A two-dimensional donor in a disc with a magnetic field and a flux line: local-energy bounds

In effective atomic units, H = ½(−i∇ + A)² − 1/r acts in the 2D continuum region r < 4, with ψ = 0 at r = 4. The vector potential A_φ = 0.125r + (1/3)/r describes a uniform field B = 0.25 and a line of 1/3 flux quanta at the centre. States go as e^(imφ). The wave function is regular at r = 0. Bound E, the lowest level with m = −1, from both sides. Levels are counted within that sector.

Bounds, including intermediate ones, are rounded outwards (lower ones down, upper ones up). Gaps and shortfalls come from the printed numbers.

Here ½(m/r + A_φ)² = (2/9)/r² − 1/12 + 0.0078125r², so the kinetic energy has angular momentum 2/3. The terms −1/12 + 0.0078125r² are at least −1/12. Removing the wall at r = 4 lowers every level, to the Coulomb level n = 2/3 + 1/2 = 7/6, so E ≥ −1²/(2·(7/6)²) − 1/12 ≥ −0.4507. The tangent 1/r ≤ (2/9)/r² + 9/8 turns the empty cavity's Bessel order 2/3 into 0. That function's first positive zero exceeds 2.404, so E ≥ 2.404²/32 − 9/8 − 1/12 ≥ −1.028.

Put r = 4x and write the radial function as r^(2/3) f(x). On 0 < x < 1,
  Hf = [−3x f″ − 7f′ − (24 + 8x − 12x³)f]/(96x).
The boundary condition is f(1) = 0. If f > 0 inside, E lies between the extremes of the local energy e = Hf/f (Barta). For e to stay finite, f needs f′(0) = −(24/7)f(0) (the cusp) and f″(1) = −(7/3)f′(1).

For f = a₀ + a₁x + a₂x² + a₃x³ that means 24a₀ + 7a₁ = 0, a₀ + a₁ + a₂ + a₃ = 0 and 7a₁ + 20a₂ + 39a₃ = 0, so f = 133 − 456x + 495x² − 172x³ = (1 − x)(133 − 323x + 172x²). It has a zero between 0 and 3/4, since f(3/4) = −25/8, and gives no bound.

Degree 4 allows:
  f = (1 − x)(28 − 68x + 77x² − 31x³) = 28 − 96x + 145x² − 108x³ + 31x⁴,
  f′ = −96 + 290x − 324x² + 124x³,
  f″ = 290 − 648x + 372x²,
  96x·Hf = −820x + 1500x² − 216x³ − 1032x⁴ + 1492x⁵ − 1296x⁶ + 372x⁷,
  e = (−205 + 170x + 116x² − 142x³ + 231x⁴ − 93x⁵)/(672 − 1632x + 1848x² − 744x³).
Expand both polynomials in x^j(1 − x)^(5 − j):
j | numerator | denominator | ratio
0 | −205 | 672 | −0.31
1 | −855 | 1728 | −0.49
2 | −1254 | 2040 | −0.61
3 | −824 | 1728 | −0.48
4 | −50 | 888 | −0.06
5 | 77 | 144 | 0.53
The denominators are positive, so f has no other zero and e is a weighted mean of the ratios. Rows 2 and 5, rounded outwards, prove −0.62 ≤ E ≤ 0.54.

Degree 7 does better:
  f = (1 − x)(91 − 221x + 285x² − 247x³ + 154x⁴ − 62x⁵ + 12x⁶) = 91 − 312x + 506x² − 532x³ + 401x⁴ − 216x⁵ + 74x⁶ − 12x⁷,
  f′ = −312 + 1012x − 1596x² + 1604x³ − 1080x⁴ + 444x⁵ − 84x⁶,
  f″ = 1012 − 3192x + 4812x² − 4320x³ + 2220x⁴ − 504x⁵,
  96x·Hf = −3360x + 11100x² − 15852x³ + 11408x⁴ − 1720x⁵ − 4332x⁶ + 4508x⁷ − 2496x⁸ + 888x⁹ − 144x¹⁰,
  e = (−840 + 1935x − 2028x² + 824x³ + 394x⁴ − 689x⁵ + 438x⁶ − 186x⁷ + 36x⁸)/(2184 − 5304x + 6840x² − 5928x³ + 3696x⁴ − 1488x⁵ + 288x⁶).
Expand both polynomials in x^j(1 − x)^(8 − j):
j | numerator | denominator | ratio
0 | −840 | 2184 | −0.3846
1 | −4785 | 12168 | −0.3932
2 | −12003 | 30864 | −0.3889
3 | −17749 | 46032 | −0.3856
4 | −16981 | 43896 | −0.3868
5 | −10748 | 27480 | −0.3911
6 | −4330 | 11088 | −0.3905
7 | −1024 | 2640 | −0.3879
8 | −116 | 288 | −0.4028
Rows 8 and 0 prove −0.4028 ≤ E ≤ −0.3846.

The next level in the sector is Δ ≈ 0.919 higher. Polynomials fitted to flatten e about a numerical solution's energy, checked exactly, give:
degree | lower | upper | gap/Δ | seconds
5 | −0.421 | −0.337 | 0.091 | 0.007
7 | −0.3898 | −0.3876 | 0.0024 | 0.01
9 | −0.388751 | −0.388712 | 4.2e-5 | 0.02
11 | −0.38873228 | −0.38873174 | 5.9e-7 | 0.02

At E ≈ −0.3887 the eigenfunction's series begins 1 − 3.43x + 5.58x² − 6.01x³ + 5.00x⁴ − 3.55x⁵, and f/91 begins 1 − 3.43x + 5.56x² − 5.85x³ + 4.41x⁴ − 2.37x⁵. The printed f of degree 7 has ⟨r⟩ ≈ 1.536, against 1.536 for the eigenfunction (both uncertified). Its bounds are 0.020 Δ apart, while its mean energy is only 2.2e-7 Δ above E (from unrounded values). The comparison bounds fall short of the best upper bound by 0.067 Δ (free atom) and 0.70 Δ (inverse-square tangent).

Local-energy bounds on the lowest level at five values of m:
m | lower | upper
1 | 0.26707 | 0.26708
0 | −0.66201 | −0.66200
−1 | −0.38874 | −0.38873
−2 | 0.05671 | 0.05672
−3 | 0.42371 | 0.42372
So E lies above the lowest level of m = 0, and below every level of m = 1, −2 and −3.